Ground-state bootstrap of a Fermi–Pasta–Ulam–Tsingou chain with fixed ends

On the whole of ℝ⁴, with ħ = 1, H = ½(p_x² + p_y² + p_z² + p_w²) + V and
  V = 0.5[x² + (y − x)² + (z − y)² + (w − z)² + w²] + 0.5[x³ + (y − x)³ + (z − y)³ + (w − z)³ − w³] + 0.25[x⁴ + (y − x)⁴ + (z − y)⁴ + (w − z)⁴ + w⁴].
Bound the ground energy E₀ on both sides.

Bounds, including derived ones, are rounded outwards (lower ones down, upper ones up). Widths, growth factors and percentages come from the printed numbers, and keep two significant digits.

Expanded, V = 0.5x⁴ − x³y + 1.5x²y² − xy³ + 0.5y⁴ − y³z + 1.5y²z² − yz³ + 0.5z⁴ − z³w + 1.5z²w² − zw³ + 0.5w⁴ + 1.5x²y − 1.5xy² + 1.5y²z − 1.5yz² + 1.5z²w − 1.5zw² + x² − xy + y² − yz + z² − zw + w². The ground state is invariant under (x, y, z, w) → (−w, −z, −y, −x). The partial derivatives of V are
  V_x = 2x³ − 3x²y + 3xy² − y³ + 3xy − 1.5y² + 2x − y
  V_y = −x³ + 3x²y − 3xy² + 2y³ − 3y²z + 3yz² − z³ + 1.5x² − 3xy + 3yz − 1.5z² − x + 2y − z
  V_z = −y³ + 3y²z − 3yz² + 2z³ − 3z²w + 3zw² − w³ + 1.5y² − 3yz + 3zw − 1.5w² − y + 2z − w
  V_w = −z³ + 3z²w − 3zw² + 2w³ + 1.5z² − 3zw − z + 2w
Stationarity, ⟨[H, O]⟩ = 0, gives
  O = xp_x: ⟨p_x²⟩ = 2⟨x⁴⟩ − 3⟨x³y⟩ + 3⟨x²y²⟩ − ⟨xy³⟩ + 3⟨x²y⟩ − 1.5⟨xy²⟩ + 2⟨x²⟩ − ⟨xy⟩
  O = yp_y: ⟨p_y²⟩ = −⟨x³y⟩ + 3⟨x²y²⟩ − 3⟨xy³⟩ + 2⟨y⁴⟩ − 3⟨y³z⟩ + 3⟨y²z²⟩ − ⟨yz³⟩ + 1.5⟨x²y⟩ − 3⟨xy²⟩ + 3⟨y²z⟩ − 1.5⟨yz²⟩ − ⟨xy⟩ + 2⟨y²⟩ − ⟨yz⟩
  O = p_x: 2⟨x³⟩ − 3⟨x²y⟩ + 3⟨xy²⟩ − ⟨y³⟩ + 3⟨xy⟩ − 1.5⟨y²⟩ + 2⟨x⟩ − ⟨y⟩ = 0
  O = p_y: −⟨x³⟩ + 3⟨x²y⟩ − 3⟨xy²⟩ + 2⟨y³⟩ − 3⟨y²z⟩ + 3⟨yz²⟩ − ⟨z³⟩ + 1.5⟨x²⟩ − 3⟨xy⟩ + 3⟨yz⟩ − 1.5⟨z²⟩ − ⟨x⟩ + 2⟨y⟩ − ⟨z⟩ = 0
  O = xp_y − yp_x: −⟨x⁴⟩ + ⟨x³y⟩ − ⟨xy³⟩ − 3⟨xy²z⟩ + 3⟨xyz²⟩ − ⟨xz³⟩ + ⟨y⁴⟩ + 1.5⟨x³⟩ − 3⟨x²y⟩ − 3⟨xy²⟩ + 3⟨xyz⟩ − 1.5⟨xz²⟩ + 1.5⟨y³⟩ − ⟨x²⟩ − ⟨xz⟩ + ⟨y²⟩ = 0
  O = xp_z − zp_x: −2⟨x³z⟩ + 3⟨x²yz⟩ − ⟨xy³⟩ − 3⟨xyz²⟩ + 2⟨xz³⟩ − 3⟨xz²w⟩ + 3⟨xzw²⟩ − ⟨xw³⟩ + ⟨y³z⟩ + 1.5⟨xy²⟩ − 6⟨xyz⟩ + 3⟨xzw⟩ − 1.5⟨xw²⟩ + 1.5⟨y²z⟩ − ⟨xy⟩ − ⟨xw⟩ + ⟨yz⟩ = 0
So E₀ = ⟨ε⟩, with ε = 1.5x⁴ − 3x³y + 4.5x²y² − 3xy³ + 1.5y⁴ − 3y³z + 4.5y²z² − 3yz³ + 1.5z⁴ − 3z³w + 4.5z²w² − 3zw³ + 1.5w⁴ + 3.75x²y − 3.75xy² + 3.75y²z − 3.75yz² + 3.75z²w − 3.75zw² + 2x² − 2xy + 2y² − 2yz + 2z² − 2zw + 2w².

Every state has ⟨O†O⟩ ≥ 0, and the ground state also has ⟨O†[H, O]⟩ ≥ 0, as O cannot lower its energy. For O = ∂_x + W, with a polynomial W, these are ⟨P⟩ ≥ 0 and ⟨N⟩ ≥ 0, where
  P = xV_x + W² − W_x, N = ½V_xx − 2WV_x + 0.5|∇W|², and likewise in the other variables.

From above:
  O = ∂_x + 2.6x: N₁ = −10.4x⁴ + 15.6x³y − 15.6x²y² + 5.2xy³ − 15.6x²y + 7.8xy² − 7.4x² + 2.2xy + 1.5y² + 1.5y + 4.38
  O = ∂_y + 2.7y: N₂ = 5.4x³y − 16.2x²y² + 16.2xy³ − 10.8y⁴ + 16.2y³z − 16.2y²z² + 5.4yz³ − 8.1x²y + 16.2xy² − 16.2y²z + 8.1yz² + 1.5x² + 2.4xy − 7.8y² + 2.4yz + 1.5z² − 1.5x + 1.5z + 4.645
  O = ∂_z + 2.7z: N₃ = 5.4y³z − 16.2y²z² + 16.2yz³ − 10.8z⁴ + 16.2z³w − 16.2z²w² + 5.4zw³ − 8.1y²z + 16.2yz² − 16.2z²w + 8.1zw² + 1.5y² + 2.4yz − 7.8z² + 2.4zw + 1.5w² − 1.5y + 1.5w + 4.645
  O = ∂_w + 2.6w: N₄ = 5.2z³w − 15.6z²w² + 15.6zw³ − 10.4w⁴ − 7.8z²w + 15.6zw² + 1.5z² + 2.2zw − 7.4w² − 1.5z + 4.38
  −ε − 0.21N₁ − 0.2N₂ − 0.2N₃ − 0.21N₄ − 0.08V_x − 0.03V_y + 0.03V_z + 0.08V_w = 0.684x⁴ − 1.356x³y + 2.016x²y² − 1.332xy³ + 0.66y⁴ − 1.32y³z + 1.98y²z² − 1.32yz³ + 0.66z⁴ − 1.332z³w + 2.016z²w² − 1.356zw³ + 0.684w⁴ − 0.13x³ + 1.296x²y − 1.278xy² − 0.01y³ + 1.29y²z − 1.29yz² + 0.01z³ + 1.278z²w − 1.296zw² + 0.13w³ − 0.791x² + 0.908xy − 0.89y² + 0.86yz − 0.89z² + 0.908zw − 0.791w² + 0.17x − 0.025y + 0.025z − 0.17w − 3.6976
This is −4.83 plus a sum of squares, whose exact Gram matrix has size 12.
Hence E₀ ≤ 4.83.

Give weight 1 to x, y, z and w and weight 2 to each momentum. Both conditions, for all O up to a total weight, and stationarity, for products of two such O, form a semidefinite program in the moments. Its least and greatest ⟨H⟩ bound E₀, and its duals are checked exactly. The width between the bounds is relative to the zero-point energy, E₀ − min V ≈ 3.29.

constraints | free moments | lower | upper | width | seconds
⟨V⟩ with position moments only | 37 | −0.0001 | none | — | 0.02
weight 2, without ⟨O†[H, O]⟩ ≥ 0 | 33 | 2.94 | none | — | 0.05
weight 2 (19 operators) | 53 | 2.94 | 4.18 | 0.38 | 0.08
weight 3 (55 operators) | 205 | 3.2879 | 3.323 | 0.011 | 4

Trial states give E₀ ≤ 3.61 (Hartree product) and E₀ ≤ 3.2945 (15 oscillator states a variable). The bootstrap's upper bound passes the first at weight 3.

With constraints left out at weight 3, each bound's distance from the opposite end of the best interval, [3.2879, 3.2945], grows by the factor in brackets:

restriction | lower | upper
momenta appear in no product | 3.273 (×3.3) | 4.03 (×21)
⟨O†O⟩ only without momenta | 1.58 (×260) | 3.78 (×14)
⟨O†O⟩ only to weight 2 | 2.94 (×54) | 4.09 (×23)
no O of weight 3 acts on x or w | 3.09 (×31) | 3.87 (×17)
no O of weight 3 acts on y or z | 3.06 (×36) | 3.93 (×18)

The same constraints bound other means. The further columns are uncertified.

mean of | certified at weight 3 | a loose optimum at weight 2, without ⟨O†[H, O]⟩ ≥ 0 | Hartree product state
x | [0.0478, 0.0561] | 0.071 | 0.10
y | [0.0143, 0.0214] | 0.025 | 0.033
x² | [0.3016, 0.3097] | 0.34 | 0.25
y² | [0.351, 0.366] | 0.41 | 0.24
xy | [0.1102, 0.1182] | 0.12 | 0.0035
yw | [0.0543, 0.0615] | 0.059 | −0.0035
x⁴ | [0.262, 0.283] | 0.13 | 0.18
p_x² | [0.961, 0.975] | 0.83 | 1.03

The covariance of x and y is in [0.1089, 0.1176], so they are correlated. O = 0.64x + y + z + 0.64w − 0.09x² − 0.02xy + 0.02zw + 0.09w² has zero mean, ⟨O[H, O]⟩ ≤ 1.4073 and ⟨O²⟩ ≥ 1.6718, so E₁ − E₀ ≤ 0.842 (diagonalization gives 0.832). A Gaussian with variances 0.24, 0.24, 0.24 and 0.24, centred at (0.1, 0.03, −0.03, −0.1), gives E₀ ≤ 3.611, above the best upper bound by 9.6% of the zero-point energy.